Ising model on the pyrochlore lattice, with J₁, J₂, J₃, J₅ and h

The infinite pyrochlore lattice has sites (0,0,0), (1,1,0), (1,0,1), (0,1,1), repeated with periods (2,2,0), (2,0,2) and (0,2,2), with metric R² = x² + y² + z². Each site has a spin σ = ±1, and H = Σ J σᵢσⱼ − Σ h σᵢ, counting each pair once, with couplings labelled by symmetry class.

class | R² | example | pairs per site
1 | 2 | (0,0,0) to (1,1,0) | 3
2 | 6 | (0,0,0) to (2,−1,1) | 6
3 | 8 | (0,0,0) to (−2,2,0), no site at its midpoint | 3
5 | 14 | (0,0,0) to (3,2,1) | 12

Bound the ground-state energy per site, E₀, for (J₁, J₂, J₃, J₅, h) = (−3, 1, 1, −1, 1), (5, 5, 4, 1, 67), (5, 5, 1, −4, 27), (10, 2, 2, −1, 35) and (−20, 3, −1, 5, 14).

With spatial averages M = ⟨σ⟩ and C = ⟨σᵢσⱼ⟩, the energy per site is E = 3J₁C₁ + 6J₂C₂ + 3J₃C₃ + 12J₅C₅ − hM. An inequality that holds in every state of a small cluster can be averaged over all the cluster's symmetry images. That makes it a linear constraint on these moments in any configuration, periodic or not. Below, a, b, c, … are the values on a cluster's sites, in order, and brackets give the classes of their pairs. Each step adds a constraint that the last optimum violates, and minimizes E again. The steps were picked from a wider search, with the final certificate known.

For (−3, 1, 1, −1, 1), E = −M − 9C₁ + 6C₂ + 3C₃ − 12C₅. Term by term, E ≥ −31 at the moments (M, C₁, C₂, C₃, C₅) = (1, 1, −1, −1, 1).
On the pair a (0,0,0), b (2,−1,1) [in class 2], L₁ = ⟨(1−a)(1−b)⟩ = 1 − 2M + C₂ ≥ 0. It was −2 at the last optimum; now linear programming gives E ≥ −30 at (0, 1, −1, −1, 1).
On the triangle a (0,0,0), b (2,3,1), c (3,1,2) [bc in class 2; ab, ac in 5], ⟨(b+c−a)²⟩ = 3 + 2C₂ − 4C₅ ≥ 1, as the sum is odd, so L₂ = 1 + C₂ − 2C₅ ≥ 0. It was −2; now E ≥ −19 at (1, 1, 1, −1, 1).
On (0,0,0), (−2,2,0), (1,0,1) [ac in 1; ab in 3; bc in 5], (a+b−c)² ≥ 1 gives L₃ = 1 − C₁ + C₃ − C₅ ≥ 0. It was −2; now E ≥ −15 at (0, 1, −1, 0, 0).
On (2,−2,0), (0,0,0), (1,0,1) [bc in 1; ac in 2; ab in 3], (a−b+c)² ≥ 1 gives L₄ = 1 − C₁ + C₂ − C₃ ≥ 0. It was −1; now E ≥ −13 at (1, 1, 1, 1, 1).
The certificate is E + 13 = (1/2)L₁ + (7/2)L₂ + 5L₃ + 2L₄ + 2(1 − C₁), in which no term is negative. From above, a search of periodic cells suggests σ = +1 everywhere. Per cell 0 of 12, 0 of 24, 0 of 12 and 0 of 48 pairs are antiparallel, which matches the optimum, so E₀ = −13.
Relative to the ordering energy (a uniformly random configuration’s energy minus this one’s), 13, the gap went 138%, 131%, 46%, 15%, 0, and dropping one constraint reopens it to 38% (L₂), 46% (L₃) or 15% (L₄). Dropping just L₁ costs nothing. For general couplings the multipliers are h/2 on L₁, (h − 12J₂ − 6J₃ − 24J₅)/2 on L₂, 12J₂ + 6J₃ + 12J₅ − h on L₃, 12J₂ + 3J₃ + 12J₅ − h on L₄ and 2h − 3J₁ − 24J₂ − 9J₃ − 24J₅ on (1 − C₁). Varying J₅ alone, the proof holds for −7/6 ≤ J₅ ≤ −11/12.

For (5, 5, 4, 1, 67), E = −67M + 15C₁ + 30C₂ + 12C₃ + 12C₅. With L₁ to L₄, E ≥ −76 at (1, −1, 1, −1, −1).
On (0,0,0), (3,2,1) [in class 5], L₅ = ⟨(1−a)(1−b)⟩ = 1 − 2M + C₅ ≥ 0. It was −2; now E ≥ −69 at (0, −1, −1, −1, −1).
On (2,2,0), (1,0,1), (3,1,2) [all pairs in class 2], (a+b+c)² ≥ 1 gives L₆ = 1 + 3C₂ ≥ 0. It was −2; now E ≥ −190/3 at (1/3, −1, −1/3, −1, −1/3).
On (0,0,0), (1,1,0) [in class 1], L₇ = ⟨(1−a)(1−b)⟩ = 1 − 2M + C₁ ≥ 0. It was −2/3; now E ≥ −160/3 at (1/3, −1/3, −1/3, −1, −1/3).
On the tetrahedron a (0,0,0), b (2,3,1), c (3,1,2), d (1,2,3) [bc, bd, cd in 2; ab, ac, ad in 5], ⟨(a+b+c+d−1)²⟩ = 5 − 8M + 6C₂ + 6C₅ ≥ 1, so L₈ = 2 − 4M + 3C₂ + 3C₅ ≥ 0. It was −4/3; now E ≥ −48 at (1/3, −1/3, −1/3, −1, 1/9).
On a (1,1,0), b (2,2,0), c (1,0,1), d (2,0,2), e (0,2,2) [ab, ac, cd in 1; ad, ae, bc, ce in 2; bd, be, de in 3], ⟨(a+b+c+d+e−2)²⟩ = 9 − 20M + 6C₁ + 8C₂ + 6C₃ ≥ 1, so L₉ = 4 − 10M + 3C₁ + 4C₂ + 3C₃ ≥ 0. It was −14/3; now E ≥ −59/2 at (1/2, 0, 0, 1/3, 0).
On a (0,−1,−1), b (0,0,0), c (1,1,0), d (−1,2,1), e (−2,0,2) [ab, bc in 1; ac, bd, cd, de in 2; be in 3; ad, ae, ce in 5], ⟨(a+b+c+d+e−2)²⟩ = 9 − 20M + 4C₁ + 8C₂ + 2C₃ + 6C₅ ≥ 1, so L₁₀ = 4 − 10M + 2C₁ + 4C₂ + C₃ + 3C₅ ≥ 0. It was −2/3; now E ≥ −28 at (1/3, 1/9, −1/3, 1/9, 1/9).
The certificate is E + 28 = (3/2)L₁ + (1/2)L₆ + L₈ + 3L₉ + 3L₁₀. Take σ = −1 only where z ≡ 0 mod 3 (12-site cell). Per cell 16 of 36, 48 of 72, 16 of 36 and 64 of 144 pairs are antiparallel, which matches the optimum, so E₀ = −28.
Relative to the ordering energy, 28, the gap went 171%, 146%, 126%, 90%, 71%, 5.4%, 0, and dropping one constraint reopens it to 1.4% (L₁), 1.4% (L₆), 1.9% (L₈), 33% (L₉) or 5.4% (L₁₀). The simpler choice of σ = −1 only where x − y − z ≡ 2 mod 4 (4-site cell) has moments (1/2, 0, 0, 1, 0), so the certificate's nonzero terms are L₆ = 1 and L₉ = 2, and it lies (1/2)·1 + 3·2 = 13/2 above the lower bound.

For (5, 5, 1, −4, 27), E = −27M + 15C₁ + 30C₂ + 3C₃ − 48C₅. With L₁ to L₁₀, E ≥ −122/3 at (0, −1, −1/3, 1/9, 1/3).
On the tetrahedron a (3,3,0), b (1,0,1), c (0,1,1), d (2,0,2) [bc, bd in 1; cd in 2; ab, ac, ad in 5], ⟨(b+c+d−a−1)²⟩ = 5 − 4M + 4C₁ + 2C₂ − 6C₅ ≥ 1, so L₁₁ = 2 − 2M + 2C₁ + C₂ − 3C₅ ≥ 0. It was −4/3; now E ≥ −103/3 at (1/3, 0, −1/3, 2/9, 1/3).
On the sites of L₈, ⟨(b+c+d−a−1)²⟩ = 5 − 4M + 6C₂ − 6C₅ ≥ 1, so L₁₂ = 2 − 2M + 3C₂ − 3C₅ ≥ 0. It was −2/3; now E ≥ −98/3 at (0, −1/3, −1/3, −5/9, 1/3).
On a (1,1,0), b (2,2,0), c (1,0,1), d (3,2,1), e (2,0,2), f (3,1,2), g (0,3,3) [ab, ac, bd, ce, df, ef in 1; ad, ae, bc, bf, cf, de in 2; af, be, cd in 3; ag, bg, cg, dg, eg, fg in 5], ⟨(a+b+c+d+e+f−2g−1)²⟩ = 11 − 8M + 12C₁ + 12C₂ + 6C₃ − 24C₅ ≥ 1, so L₁₃ = 5 − 4M + 6C₁ + 6C₂ + 3C₃ − 12C₅ ≥ 0. It was −14/3; now E ≥ −149/5 at (3/5, 7/15, 7/15, 1/5, 11/15).
On the sites of L₁₃, ⟨(a+b+c+d+e+f−3g−2)²⟩ = 19 − 12M + 12C₁ + 12C₂ + 6C₃ − 36C₅ ≥ 1, so L₁₄ = 3 − 2M + 2C₁ + 2C₂ + C₃ − 6C₅ ≥ 0. It was −8/15; now E ≥ −29 at (3/5, 1/5, 1/5, 1/5, 7/15).
The certificate is E + 29 = (9/2)L₁₁ + (13/2)L₁₂ + (1/2)L₁₃ + (3/2)L₁₄. Take σ = −1 only at (0,0,0), (1,1,0), (3,2,1), (−2,3,1), (−2,0,2), (3,1,2), (1,2,3), (0,3,3), with periods (0,4,0), (4,0,4), (4,0,−4) (32-site cell). Per cell 40 of 96, 80 of 192, 32 of 96 and 96 of 384 pairs are antiparallel, and the moments are (1/2, 1/6, 1/6, 1/3, 1/2), so E₀ = −29.
Relative to the ordering energy, 29, the gap went 40%, 18%, 13%, 2.8%, 0, and dropping one constraint reopens it to 8.9% (L₁₁), 12% (L₁₂), 4.0% (L₁₃) or 2.8% (L₁₄). The simpler choice of σ = −1 only where 3x + z ≡ 1 mod 8 (16-site cell) has moments (3/4, 1/2, 1/2, 2/3, 2/3), so the certificate's nonzero terms are L₁₃ = 2 and L₁₄ = 1/6, and it lies (1/2)·2 + (3/2)·(1/6) = 5/4 above the lower bound.

For (10, 2, 2, −1, 35), E = −35M + 30C₁ + 12C₂ + 6C₃ − 12C₅. With L₁ to L₁₄, E ≥ −92/3 at (0, −1, −1/3, 1/9, −2/9).
On (0,0,0), (1,1,0), (1,0,1) [all pairs in class 1], (a+b+c)² ≥ 1 gives L₁₅ = 1 + 3C₁ ≥ 0. It was −2; now E ≥ −1333/57 at (1/3, −1/3, −11/57, 7/19, 23/171).
On the regular tetrahedron a (0,0,0), b (1,1,0), c (1,0,1), d (0,1,1) [all pairs in class 1], ⟨(a+b+c+d−1)²⟩ = 5 − 8M + 12C₁ ≥ 1, so L₁₆ = 1 − 2M + 3C₁ ≥ 0. It was −2/3; now E ≥ −39/2 at (1/2, 0, 0, 1/3, 1/3).
On the sites of L₁₃, ⟨(a+b+c+d+e+f−g−2)²⟩ = 11 − 20M + 12C₁ + 12C₂ + 6C₃ − 12C₅ ≥ 1, so L₁₇ = 5 − 10M + 6C₁ + 6C₂ + 3C₃ − 6C₅ ≥ 0. It was −1; now E ≥ −35/2 at (1/2, 0, 0, 2/5, 1/5).
The certificate is E + 35/2 = (9/4)L₇ + (21/4)L₁₆ + 2L₁₇. Take σ = −1 only at (0,0,0), (3,2,1), (1,3,2), (2,1,3), with periods (4,0,0), (0,4,0), (0,0,4) (16-site cell). Per cell 24 of 48, 24 of 96, 24 of 48 and 48 of 192 pairs are antiparallel, and the moments are (1/2, 0, 1/2, 0, 1/2), so E₀ = −35/2.
Relative to the ordering energy, 35/2, the gap went 75%, 34%, 11%, 0, and dropping one constraint reopens it to 5.1% (L₇), 20% (L₁₆) or 11% (L₁₇). The simpler choice of σ = −1 only where z ≡ 0 mod 3 (12-site cell) has moments (1/3, 1/9, −1/3, 1/9, 1/9), so the certificate's nonzero terms are L₇ = 4/9 and L₁₆ = 2/3, and it lies (9/4)·(4/9) + (21/4)·(2/3) = 9/2 above the lower bound.

For (−20, 3, −1, 5, 14), E = −14M − 60C₁ + 18C₂ − 3C₃ + 60C₅. With L₁ to L₁₇, E ≥ −118 at (−1/2, 1, −1/3, −1/3, −1).
On (−1,−1,0), (0,0,0), (1,0,1) [ab, bc in 1; ac in 2], (a−b+c)² ≥ 1 gives L₁₈ = 1 − 2C₁ + C₂ ≥ 0. It was −4/3; now E ≥ −105 at (0, 1, 1, 1, −1).
On (3,1,−2), (0,0,0), (2,3,1) [all pairs in class 5], (a+b+c)² ≥ 1 gives L₁₉ = 1 + 3C₅ ≥ 0. It was −2; now E ≥ −209/3 at (1/3, 1, 1, 1, −1/3).
On (0,0,0), (1,1,0), (3,2,1) [ab in 1; bc in 2; ac in 5], (a−b+c)² ≥ 1 gives L₂₀ = 1 − C₁ − C₂ + C₅ ≥ 0. It was −4/3; now E ≥ −173/3 at (1/3, 5/9, 1/9, 5/9, −1/3).
On the sites of L₃, (b+c−a)² ≥ 1 gives L₂₁ = 1 − C₁ − C₃ + C₅ ≥ 0. It was −4/9; now E ≥ −169/3 at (1/3, 5/9, 1/9, 1/9, −1/3).
On a (0,−1,−1), b (0,0,0), c (−2,2,0), d (1,0,1) [ab, bd in 1; ad in 2; bc in 3; ac, cd in 5], ⟨(a−b+c+d−1)²⟩ = 5 − 4M − 4C₁ + 2C₂ − 2C₃ + 4C₅ ≥ 1, so L₂₂ = 2 − 2M − 2C₁ + C₂ − C₃ + 2C₅ ≥ 0. It was −4/9; now E ≥ −55 at (1/3, 5/9, 1/9, −1/3, −1/3).
On a (−1,0,−1), b (1,2,−1), c (−1,−1,0), d (0,0,0), e (1,1,0), f (2,2,0), g (1,0,1), k (0,1,1), l (1,−1,2), m (2,0,2), add these lines, whose means follow the arrows:
  2(d + e + g) − 2(a + b + c + f + k + l + m) → −8M
  −2(de + dg + dk + eg + ek + gk) − 3(ad + be + cd + ef + gl + gm) → −30C₁
  2(ak + bk + ck + fk + kl + km) − (ae + bd + cg + dl + em + fg) → 6C₂
  3(af + al + bc + bm + cm + fl) → 18C₅
Over 2¹⁰ states the least sum is −22, so L₂₃ = 11 − 4M − 15C₁ + 3C₂ + 9C₅ ≥ 0. It was −4/3; now E ≥ −573/11 at (1/11, 17/33, 1/33, 5/33, −1/3).
On a (1,1,0), b (2,2,0), c (1,0,1), d (3,2,1), e (2,0,2) [ab, ac, bd, ce in 1; ad, ae, bc, de in 2; be, cd in 3], ⟨(a−b−c+d+e)²⟩ = 5 − 8C₁ + 8C₂ − 4C₃ ≥ 1, so L₂₄ = 1 − 2C₁ + 2C₂ − C₃ ≥ 0. It was −4/33; now E ≥ −259/5 at (1/5, 7/15, −1/15, −1/15, −1/3).
The certificate is E + 259/5 = 3L₁₈ + 10L₁₉ + (3/5)L₂₂ + (16/5)L₂₃ + (12/5)L₂₄. Take σ = −1 only where z ≡ 0, 1 mod 5 (20-site cell). Per cell 16 of 60, 64 of 120, 32 of 60 and 160 of 240 pairs are antiparallel, which matches the optimum, so E₀ = −259/5.
Relative to the ordering energy, 259/5, the gap went 128%, 103%, 34%, 11%, 8.8%, 6.2%, 0.56%, 0, and dropping one constraint reopens it to 1.0% (L₁₈), 37% (L₁₉), 6.2% (L₂₃) or 0.56% (L₂₄). Dropping just L₂₂ costs nothing. As C₂ = −1/15 + 3L₁₈ + (2/3)L₁₉ + (4/5)L₂₂ − (2/5)L₂₃ − (4/5)L₂₄, any configuration within ε of E₀ has −1/15 − (1/3)ε ≤ C₂ ≤ −1/15 + (4/3)ε.

The searches whose results were kept took 2 s.